Width of the third band of the optical superlattice cos 2x + 1.5 cos 8x

An atom on the infinite line has H = −d²/dx² + V with V = cos 2x + 1.5 cos 8x, of period π, in recoil units. Bound the width of band 3, counting the lowest as 1.

Bounds are rounded outwards (lower ones down, upper ones up). Percentages, and bounds on the width for this V, come from the printed numbers.

V is even, so by Floquet theory gap n lies between the levels aₙ and bₙ that grow out of cos nx and sin nx. Band 3 runs from max(a₂, b₂) to min(a₃, b₃), and bounding all four as below shows that these are a₂ and a₃. Subdividing the period proves V ≥ v = −2.22, against −2.5 from the amplitudes alone.

a₂ is the second level among 1, cos 2x, cos 4x, …, where
V × 1 = cos 2x + 1.5 cos 8x
V cos 2x = 0.5 + 0.5 cos 4x + 0.75 cos 6x + 0.75 cos 10x
V cos 4x = 0.5 cos 2x + 0.75 cos 4x + 0.5 cos 6x + 0.75 cos 12x
Twice the mean of f(H − E)g, for f and g up to cos 4x, is the matrix

  [−2E, 1, 0]
  [1, 4 − E, 0.5]
  [0, 0.5, 16.75 − E]

At E = 4.103 its pivots in Gaussian elimination (exact in sign) are −8.21, 0.0189 and −0.607. As two are negative, min–max gives a₂ < 4.103. On the omitted waves H − E ≥ q² + v − E, where q ≥ 6 is the wave number. So the Schur complement is at least the matrix minus Σ uuᵀ/(q² + v − E), with u each wave's column of couplings. For the lower bound take E = 4.078:

omitted | u | denominator
cos 6x | (0, 0.75, 0.5) | 36 − 2.22 − 4.078 = 29.702
cos 8x | (1.5, 0, 0) | 64 − 2.22 − 4.078 = 57.702
cos 10x | (0, 0.75, 0) | 100 − 2.22 − 4.078 = 93.702
cos 12x | (0, 0, 0.75) | 144 − 2.22 − 4.078 = 137.702

The entries that change are
(1, 1): −8.156 − 2.25/57.702 ≈ −8.194993
(2, 2): −0.078 − 0.5625/29.702 − 0.5625/93.702 ≈ −0.102941
(2, 3): 0.5 − 0.375/29.702 ≈ 0.487375
(3, 3): 12.672 − 0.25/29.702 − 0.5625/137.702 ≈ 12.659498

The pivots become −8.19, 0.0191 and 0.213. As only one is negative, a₂ ≥ 4.078.

a₃ is the second level among cos x, cos 3x, cos 5x, …, where
V cos x = 0.5 cos x + 0.5 cos 3x + 0.75 cos 7x + 0.75 cos 9x
V cos 3x = 0.5 cos x + 1.25 cos 5x + 0.75 cos 11x
V cos 5x = 1.25 cos 3x + 0.5 cos 7x + 0.75 cos 13x
Up to cos 5x the matrix is

  [1.5 − E, 0.5, 0]
  [0.5, 9 − E, 1.25]
  [0, 1.25, 25 − E]

At E = 8.937 its pivots are −7.44, 0.0966 and −0.109. As two are negative, a₃ < 8.937. For the lower bound take E = 8.931:

omitted | u | denominator
cos 7x | (0.75, 0, 0.5) | 49 − 2.22 − 8.931 = 37.849
cos 9x | (0.75, 0, 0) | 81 − 2.22 − 8.931 = 69.849
cos 11x | (0, 0.75, 0) | 121 − 2.22 − 8.931 = 109.849
cos 13x | (0, 0, 0.75) | 169 − 2.22 − 8.931 = 157.849

The entries that change are
(1, 1): −7.431 − 0.5625/37.849 − 0.5625/69.849 ≈ −7.4539148
(1, 3): 0 − 0.375/37.849 ≈ −0.0099078
(2, 2): 0.069 − 0.5625/109.849 ≈ 0.0638793
(3, 3): 16.069 − 0.25/37.849 − 0.5625/157.849 ≈ 16.0588313

The pivots become −7.45, 0.0974 and 0.0369. As only one is negative, a₃ ≥ 8.931.

So 4.828 ≤ a₃ − a₂ ≤ 4.859. With other numbers of waves in each sector:

waves | a₂ | a₃ | uncertainty/width | time
2 | [4.071, 4.122] | [8.91, 9.04] | 3.7% | 3 ms
3 | [4.078, 4.103] | [8.9312, 8.9364] | 0.62% | 3 ms
4 | [4.0795, 4.0860] | [8.9312, 8.9364] | 0.24% | 3 ms
5 | [4.0796, 4.0855] | [8.9312, 8.9364] | 0.23% | 2 ms
6 | [4.0797621, 4.0797714] | [8.931325, 8.931350] | 0.00071% | 2 ms

The width therefore lies in [4.8515536, 4.8515879], about 97% of the free value 9 − 4.

A band's Wannier function is centred on x = 0 if its two edges have the same parity, and on π/2 otherwise (Kohn, Zak). Certified with up to 24 waves, and rounded outwards:

band | bottom | top | centre
1 | a₀ ≥ −0.140 | b₁ ≤ 0.452 | π/2
2 | a₁ ≥ 1.447 | b₂ ≤ 3.954 | π/2
3 | a₂ ≥ 4.079 | a₃ ≤ 8.932 | 0
4 | b₃ ≥ 9.020 | b₄ ≤ 15.258 | 0
5 | a₄ ≥ 16.750 | b₅ ≤ 24.990 | π/2

Changing one amplitude:

amplitude of cos 8x | width of band 3
−1.5 | [4.85, 4.86]
0 | [4.91, 4.92]
0.75 | [4.88, 4.89]
1.5 | [4.85, 4.86]
3 | [4.75, 4.76]
4.5 | [4.63, 4.64]